Contact forces on a line: energy bounds for ABCD with masses 6 : 2 : 2 : 1

Particles on a continuous line, at zero total momentum, have H = Σpᵢ²/2mᵢ − Σgᵢⱼ δ(xᵢ − xⱼ), with ħ = 1, masses m_A = 6, m_B = 2, m_C = 2 and m_D = 1, and couplings g_AB = 4, g_AC = 3, g_AD = 1, g_BC = 1, g_BD = 1 and g_CD = 1. Bound the bottom E of the spectrum of ABCD, and test its stability.

Bounds given as decimals are rounded outwards (lower ones down, upper ones up), and decimal values of ε down. Percentages come from the printed numbers.

Pairs. If the kinetic energy is shared out as Σaᵢⱼpᵢⱼ², with pᵢⱼ conjugate to xᵢ − xⱼ, each attractive pair contributes at least −g²/4a. With μ the reduced mass, the naive a = 1/(6μ) drops the pairs' overall motion, and Hall and Post's a = (mᵢ + mⱼ)/(2μΣm) does not. Their optimized version also mixes spectators' momenta into each pᵢⱼ (particles are numbered alphabetically). Percentages are gaps to the best upper bound, relative to its size.
The attractive pairs AB, AC, AD, BC, BD and CD get a = (1/9, 1/9, 7/36, 1/6, 1/4, 1/4) and E ≥ −36 − 81/4 − 9/7 − 3/2 − 1 − 1 = −1709/28 (143%), or a = (8/33, 8/33, 49/132, 2/11, 9/44, 9/44) and E ≥ −33/2 − 297/32 − 33/49 − 11/8 − 11/9 − 11/9 ≥ −30.28 (21%). With p₁₂ = (p₁ − p₂)/2 + (21/74)p₃ + (17/74)p₄, p₁₃ = (p₁ − p₃)/2 + (9/26)p₂ + (25/104)p₄, p₁₄ = (p₁ − p₄)/2 + (49/106)p₂ + (119/265)p₃, p₂₃ = (p₂ − p₃)/2 + (15/146)p₁ + (4/73)p₄, p₂₄ = (p₂ − p₄)/2 + (19/47)p₁ + (217/564)p₃ and p₃₄ = (p₃ − p₄)/2 + (213/580)p₁ + (209/580)p₂, the shares can be a = (0.3077, 0.2759, 0.2139, 0.1064, 0.2097, 0.2081), rounded down, and E ≥ −27.07 (7.7%).

Orderings. Cut space into the orderings of the particles, and split each contact's g into shares y and y′ for the two orderings that meet there. In one ordering, give the particles numbers u that step up by y from left to right. Completing the squares |∂ᵢΨ + 2mᵢuᵢΨ|², with Σmu shifted to 0, absorbs those shares and leaves the energy ε = −2[Σmu² − (Σmu)²/Σm], so E ≥ min ε. One choice is y = g/2. Another is Barta's, 2mᵢuᵢ = −∂ᵢ ln ψ for ψ = exp(−Σκᵢⱼ|xᵢ − xⱼ|) with κ = μg, and then ε is ψ's local energy. Mirror images are counted together.
Here κ = 6 (AB), 9/2 (AC), 6/7 (AD), 1 (BC), 2/3 (BD) and 2/3 (CD).
ordering | ε for y = g/2 | 2mu from ψ | its ε
ABCD | −361/11 | −159/14, 13/3, 29/6, 46/21 | −1492/63
ABDC | −397/11 | −159/14, 13/3, 6/7, 37/6 | −1595/63
ACBD | −232/11 | −159/14, 17/6, 19/3, 46/21 | −25.19
ACDB | −262/11 | −159/14, 17/6, 6/7, 23/3 | −27.82
ADBC | −8 | −159/14, −10/21, 17/3, 37/6 | −1789/63
ADCB | −8 | −159/14, −10/21, 25/6, 23/3 | −29.90
BACD | −361/11 | −23/3, 9/14, 29/6, 46/21 | −1447/63
BADC | −221/11 | −23/3, 9/14, 6/7, 37/6 | −1550/63
BCAD | −196/11 | −23/3, −25/6, 135/14, 46/21 | −29.19
BDAC | −148/11 | −23/3, −6/7, 33/14, 37/6 | −1577/63
CABD | −388/11 | −37/6, −33/14, 19/3, 46/21 | −1411/63
CBAD | −312/11 | −37/6, −17/3, 135/14, 46/21 | −1744/63
Halving is limited by ABDC, where u = (0, 2, 5/2, 3) and E ≥ −2[129/4 − (25/2)²/11] = −397/11 (44%). Barta's choice is limited by ADCB, and gives E ≥ −29.90 (19%).

Best shares. Maximizing min ε, with y + y′ ≥ g at each contact, is a convex problem, whose solution is rounded here. The last column compares its multipliers with the orderings' probabilities in the best one-term trial state shown below, each rounded so that they add up to 1.
ordering | y | ε | probability
ABCD | 2.045, 0.165, 0.001 | −25.15 | 0.105 / 0.115
ABDC | 2.003, −0.525, 0.999 | −25.15 | 0.043 / 0.041
ACBD | 1.648, 0.835, −0.311 | −25.17 | 0.091 / 0.094
ACDB | 1.579, −0.181, 1.311 | −25.15 | 0.031 / 0.027
ADBC | 0.656, 1.525, 0.2 | −25.18 | 0.027 / 0.024
ADCB | 0.644, 1.181, 0.8 | −25.16 | 0.023 / 0.019
BACD | 1.955, 1.313, −0.094 | −25.16 | 0.158 / 0.170
BADC | 1.997, 0.401, 1.094 | −25.15 | 0.062 / 0.060
BCAD | 0.828, 1.687, 0.356 | −25.17 | 0.111 / 0.101
BDAC | 1.463, 0.599, 1.421 | −25.16 | 0.053 / 0.050
CABD | 1.352, 1.924, −0.463 | −25.16 | 0.163 / 0.174
CBAD | 0.172, 2.076, 0.344 | −25.16 | 0.133 / 0.125
So E ≥ −25.18, and with six decimals in y, E ≥ −25.155 (0.12%, 0.1 s).

Upper bounds. The state exp(−Σ c × gap between neighbours) is continuous if each rate c depends only on the two groups that the gap separates, and an ordering then has weight Π1/c, as does its mirror image.
Barta's ψ has c = 159/14 (A|BCD), 23/3 (B|ACD), 37/6 (C|ABD), 46/21 (D|ABC), 295/42 (AB|CD), 179/21 (AC|BD) and 71/6 (AD|BC), and the weighted mean of its unrounded ε gives E ≤ −25.06. A sum of six such terms gives −25.126 (6.9 s).

Result. The same method bounds the fragments, whose energies are the break-up thresholds. For the whole cluster, −25.155 ≤ E ≤ −25.126. The thresholds obey E(ABC) ≥ −22.034, E(ABD) ≥ −13.557, E(CD) + E(AB) ≥ −12.334 and E(ACD) ≥ −8.251, and the rest are no lower than the last, so ABCD is stable by at least 3.0.